Ising sawtooth chain, with J₁, J₂, J₃, J₄ and h

Each cell of an infinite sawtooth chain has spins a and b, each ±1. A prime marks a spin of the previous cell, and a double prime one of the cell before that. The energy is the sum over cells of w = J₁aa′ + J₂(ab + ab′) + J₃bb″ + J₄aa′b′ − h(a + b). Bound the least energy per cell, E₀, over all sequences, for (J₁, J₂, J₃, J₄, h) = (5, 2, 3, −7, 8), (2, −1, 2, 1, 1) and (1, 1, 2, −2, 2).

Write a cell (a, b) as U = ++, X = +−, Y = −+ or D = −−. A sequence is a walk v → v′ on 16 states, the last two cells, and w(x) is the cost of appending x. For any function u, u(v′) − u(v) telescopes, so E₀ ≥ min [w + u(v′) − u(v)] over all steps. Any cycle's mean cost is an upper bound, and the best u reaches the minimum mean cycle.

For (5, 2, 3, −7, 8), no step is cheaper than appending U to XD, so E₀ ≥ −5 − 3 − 7 − 16 = −31. Howard's policy iteration chooses one step p from each state, at first the cheapest. It keeps the best cycle, reroutes the states that miss it, and solves u(v) = w − (cycle mean) + u(v′) along p. The next round takes the steps of least w + u(v′). The table gives each round's p, after rerouting, and its u.

v | w(U) | w(X) | w(Y) | w(D) | p₁ | u₁ | p₂ | u₂ | p₃ | u₃
UU | −11 | −5 | 1 | 15 | U | 0 | U | 0 | X | 0
UX | −1 | 5 | −9 | 5 | Y | 0 | D | −10 | D | −7
UY | −7 | −1 | −3 | 11 | U | 4 | D | 2 | X | 4
UD | −25 | −19 | 15 | 29 | U | −20 | U | −20 | U | −18
XU | −17 | 1 | −5 | 21 | U | −6 | U | −6 | U | −5
XX | −7 | 11 | −15 | 11 | Y | −6 | Y | −6 | Y | −4
XY | −13 | 5 | −9 | 17 | U | −2 | U | −2 | U | −1
XD | −31 | −13 | 9 | 35 | U | −26 | U | −26 | U | −24
YU | −11 | −5 | 1 | 15 | U | 0 | U | 0 | X | 0
YX | −1 | 5 | −9 | 5 | Y | 0 | D | −10 | D | −7
YY | −7 | −1 | −3 | 11 | U | 4 | D | 2 | X | 4
YD | −25 | −19 | 15 | 29 | U | −20 | U | −20 | U | −18
DU | −17 | 1 | −5 | 21 | U | −6 | U | −6 | U | −5
DX | −7 | 11 | −15 | 11 | Y | −6 | Y | −6 | Y | −4
DY | −13 | 5 | −9 | 17 | U | −2 | U | −2 | U | −1
DD | −31 | −13 | 9 | 35 | U | −26 | U | −26 | U | −24

Gaps are relative to the full range of the energy per cell, from the minimum to the maximum mean cycle, 47.
Round 1: repeating (U) gives E₀ ≤ −11. A worst step, UX → XD, gives E₀ ≥ 5 − 26 = −21, a gap of 21%.
Round 2: repeating (U) gives E₀ ≤ −11. A worst step, UU → UX, gives E₀ ≥ −5 − 10 = −15, a gap of 8.5%.
Round 3: repeating (XDUU) gives E₀ ≤ −12. Take u = u₃. Then no excess Δ = w + u(v′) − u(v) + 12 is negative:

v | u | Δ(U) | Δ(X) | Δ(Y) | Δ(D)
UU | 0 | 1 | 0 | 17 | 9
UX | −7 | 13 | 20 | 9 | 0
UY | 4 | 1 | 0 | 9 | 1
UD | −18 | 0 | 7 | 44 | 35
XU | −5 | 0 | 11 | 16 | 20
XX | −4 | 4 | 23 | 0 | 3
XY | −1 | 0 | 11 | 8 | 12
XD | −24 | 0 | 19 | 44 | 47
YU | 0 | 1 | 0 | 17 | 9
YX | −7 | 13 | 20 | 9 | 0
YY | 4 | 1 | 0 | 9 | 1
YD | −18 | 0 | 7 | 44 | 35
DU | −5 | 0 | 11 | 16 | 20
DX | −4 | 4 | 23 | 0 | 3
DY | −1 | 0 | 11 | 8 | 12
DD | −24 | 0 | 19 | 44 | 47

Δ vanishes along XD → DU → UU → UX → XD, which repeats (UUXD), so E₀ = (2J₂ − 2J₃ + 2J₄ − h)/2 = −12. No other cycle ties. A cheapest fault, …(UUXD) UUUXD (UUXD)…, pays 1 on UU → UU. Now vary h ≥ 0 alone. As E₀ is concave, certificates at the crossings and limits (not shown) prove the whole table.

a ground state | E₀ | range
(XYYD) | (h − 24)/2 | 0 ≤ h ≤ 4
(UUXD) | (−16 − h)/2 | 4 ≤ h ≤ 26/3
(U) | 5 − 2h | h ≥ 26/3

For (2, −1, 2, 1, 1), no step is cheaper than appending U to XY, so E₀ ≥ −2 − 2 − 2 − 1 − 2 = −9.

v | w(U) | w(X) | w(Y) | w(D) | p₁ | u₁ | p₂ | u₂ | p₃ | u₃ | p₄ | u₄ | p₅ | u₅
UU | 1 | 1 | 1 | −3 | D | 0 | X | 4 | Y | 5 | Y | 5 | D | 4
UX | 1 | 1 | 1 | −3 | D | −4 | D | 0 | D | 1 | D | 1 | D | 1
UY | −5 | −5 | 7 | 3 | U | −8/3 | X | −2 | X | 0 | X | 0 | X | 0
UD | −1 | −1 | 3 | −1 | U | 2/3 | D | 2 | U | 4 | D | 3 | D | 3
XU | −3 | 5 | −3 | 1 | U | −2/3 | Y | −2 | Y | 1 | Y | 1 | Y | 1
XX | −3 | 5 | −3 | 1 | U | −4/3 | Y | −2 | Y | 1 | Y | 1 | Y | 0
XY | −9 | −1 | 3 | 7 | U | −20/3 | U | −2 | U | 0 | U | 0 | U | −1
XD | −5 | 3 | −1 | 3 | U | −10/3 | Y | 0 | U | 0 | U | 0 | U | 0
YU | 1 | 1 | 1 | −3 | D | 0 | X | 4 | Y | 5 | Y | 5 | D | 4
YX | 1 | 1 | 1 | −3 | D | −4 | D | 0 | D | 1 | D | 1 | D | 1
YY | −5 | −5 | 7 | 3 | U | −8/3 | X | −2 | X | 0 | X | 0 | X | 0
YD | −1 | −1 | 3 | −1 | U | 2/3 | D | 2 | U | 4 | D | 3 | D | 3
DU | −3 | 5 | −3 | 1 | U | −2/3 | Y | −2 | Y | 1 | Y | 1 | Y | 1
DX | −3 | 5 | −3 | 1 | U | −4/3 | Y | −2 | Y | 1 | Y | 1 | Y | 0
DY | −9 | −1 | 3 | 7 | U | −20/3 | U | −2 | U | 0 | U | 0 | U | −1
DD | −5 | 3 | −1 | 3 | U | −10/3 | Y | 0 | U | 0 | U | 0 | U | 0

Gaps are relative to the full range, 11.
Round 1: repeating (DUU) gives E₀ ≤ −7/3. A worst step, XX → XY, gives E₀ ≥ −3 − 20/3 + 4/3 = −25/3, a gap of 55%.
Round 2: repeating (DYUX) gives E₀ ≤ −3. A worst step, XD → DU, gives E₀ ≥ −5 − 2 = −7, a gap of 36%.
Round 3: repeating (XDUY) gives E₀ ≤ −4. A worst step, UD → DD, gives E₀ ≥ −1 − 4 = −5, a gap of 9.1%.
Round 4: repeating (XDUY) gives E₀ ≤ −4. A worst step, UU → UD, gives E₀ ≥ −3 + 3 − 5 = −5, a gap of 9.1%.
Round 5: repeating (XDUY) gives E₀ ≤ −4. Take u = u₅. Then no excess Δ = w + u(v′) − u(v) + 4 is negative:

v | u | Δ(U) | Δ(X) | Δ(Y) | Δ(D)
UU | 4 | 5 | 2 | 1 | 0
UX | 1 | 5 | 4 | 3 | 0
UY | 0 | 3 | 0 | 11 | 10
UD | 3 | 1 | 0 | 3 | 0
XU | 1 | 4 | 9 | 0 | 7
XX | 0 | 2 | 9 | 0 | 5
XY | −1 | 0 | 5 | 8 | 15
XD | 0 | 0 | 7 | 2 | 7
YU | 4 | 5 | 2 | 1 | 0
YX | 1 | 5 | 4 | 3 | 0
YY | 0 | 3 | 0 | 11 | 10
YD | 3 | 1 | 0 | 3 | 0
DU | 1 | 4 | 9 | 0 | 7
DX | 0 | 2 | 9 | 0 | 5
DY | −1 | 0 | 5 | 8 | 15
DD | 0 | 0 | 7 | 2 | 7

Δ vanishes along XD → DU → UY → YX → XD, which repeats (UYXD), so E₀ = −J₁ − J₃ = −4. The only other such cycle, (UDXY), shares no state with it, so there is no residual entropy. Now vary J₂ alone.

a ground state | E₀ | range
(U) | 3 + 2J₂ | J₂ ≤ −11/2
(UDDY) | (2J₂ − 5)/2 | −11/2 ≤ J₂ ≤ −3/2
(UYXD) | −4 | −3/2 ≤ J₂ ≤ 1/2
(UYXX) | (−7 − 2J₂)/2 | 1/2 ≤ J₂ ≤ 13/2
(X) | 3 − 2J₂ | J₂ ≥ 13/2

For (1, 1, 2, −2, 2), no step is cheaper than appending U to XD, so E₀ ≥ −1 − 2 − 2 − 4 = −9.

v | w(U) | w(X) | w(Y) | w(D) | p₁ | u₁ | p₂ | u₂ | p₃ | u₃ | p₄ | u₄
UU | −1 | −3 | 1 | 3 | X | 2 | X | 0 | X | 0 | X | 0
UX | 1 | −1 | −1 | 1 | X | 2 | D | −1 | D | −1 | D | −1
UY | 1 | −1 | −1 | 1 | X | 4 | D | 3 | X | 2 | X | 2
UD | −5 | −7 | 5 | 7 | X | −4 | U | −2 | U | −2 | X | −3
XU | −5 | 1 | −3 | 7 | U | 0 | U | −1 | U | −1 | U | −1
XX | −3 | 3 | −5 | 5 | Y | 0 | Y | 1 | U | 0 | U | 0
XY | −3 | 3 | −5 | 5 | Y | 2 | Y | 2 | U | 1 | U | 1
XD | −9 | −3 | 1 | 11 | U | −6 | U | −6 | U | −6 | U | −6
YU | −1 | −3 | 1 | 3 | X | 2 | X | 0 | X | 0 | X | 0
YX | 1 | −1 | −1 | 1 | X | 2 | D | −1 | D | −1 | D | −1
YY | 1 | −1 | −1 | 1 | X | 4 | D | 3 | X | 2 | X | 2
YD | −5 | −7 | 5 | 7 | X | −4 | U | −2 | U | −2 | X | −3
DU | −5 | 1 | −3 | 7 | U | 0 | U | −1 | U | −1 | U | −1
DX | −3 | 3 | −5 | 5 | Y | 0 | Y | 1 | U | 0 | U | 0
DY | −3 | 3 | −5 | 5 | Y | 2 | Y | 2 | U | 1 | U | 1
DD | −9 | −3 | 1 | 11 | U | −6 | U | −6 | U | −6 | U | −6

Gaps are relative to the full range, 15.
Round 1: repeating (YYXX) gives E₀ ≤ −3. A worst step, UX → XD, gives E₀ ≥ 1 − 6 − 2 = −7, a gap of 27%.
Round 2: repeating (XDUU) gives E₀ ≤ −4. A worst step, UY → YX, gives E₀ ≥ −1 − 1 − 3 = −5, a gap of 6.7%.
Round 3: repeating (XDUU) gives E₀ ≤ −4. A worst step, UD → DX, gives E₀ ≥ −7 + 2 = −5, a gap of 6.7%.
Round 4: repeating (XDUU) gives E₀ ≤ −4. Take u = u₄. Then no excess Δ = w + u(v′) − u(v) + 4 is negative:

v | u | Δ(U) | Δ(X) | Δ(Y) | Δ(D)
UU | 0 | 3 | 0 | 7 | 4
UX | −1 | 5 | 4 | 5 | 0
UY | 2 | 3 | 0 | 3 | 0
UD | −3 | 1 | 0 | 13 | 8
XU | −1 | 0 | 5 | 4 | 9
XX | 0 | 0 | 7 | 0 | 3
XY | 1 | 0 | 5 | 0 | 5
XD | −6 | 0 | 7 | 12 | 15
YU | 0 | 3 | 0 | 7 | 4
YX | −1 | 5 | 4 | 5 | 0
YY | 2 | 3 | 0 | 3 | 0
YD | −3 | 1 | 0 | 13 | 8
DU | −1 | 0 | 5 | 4 | 9
DX | 0 | 0 | 7 | 0 | 3
DY | 1 | 0 | 5 | 0 | 5
DD | −6 | 0 | 7 | 12 | 15

Δ vanishes along XD → DU → UU → UX → XD, which repeats (UUXD), so E₀ = (2J₂ − 2J₃ + 2J₄ − h)/2 = −4. The only other such cycle, (XYYD), shares no state with it, so there is no residual entropy. Now vary J₂ alone.

a ground state | E₀ | range
(U) | 2J₂ − 3 | J₂ ≤ −2
(UUXD) | J₂ − 5 | −2 ≤ J₂ ≤ 1
(XYYD) | −3 − J₂ | 1 ≤ J₂ ≤ 4
(Y) | 1 − 2J₂ | J₂ ≥ 4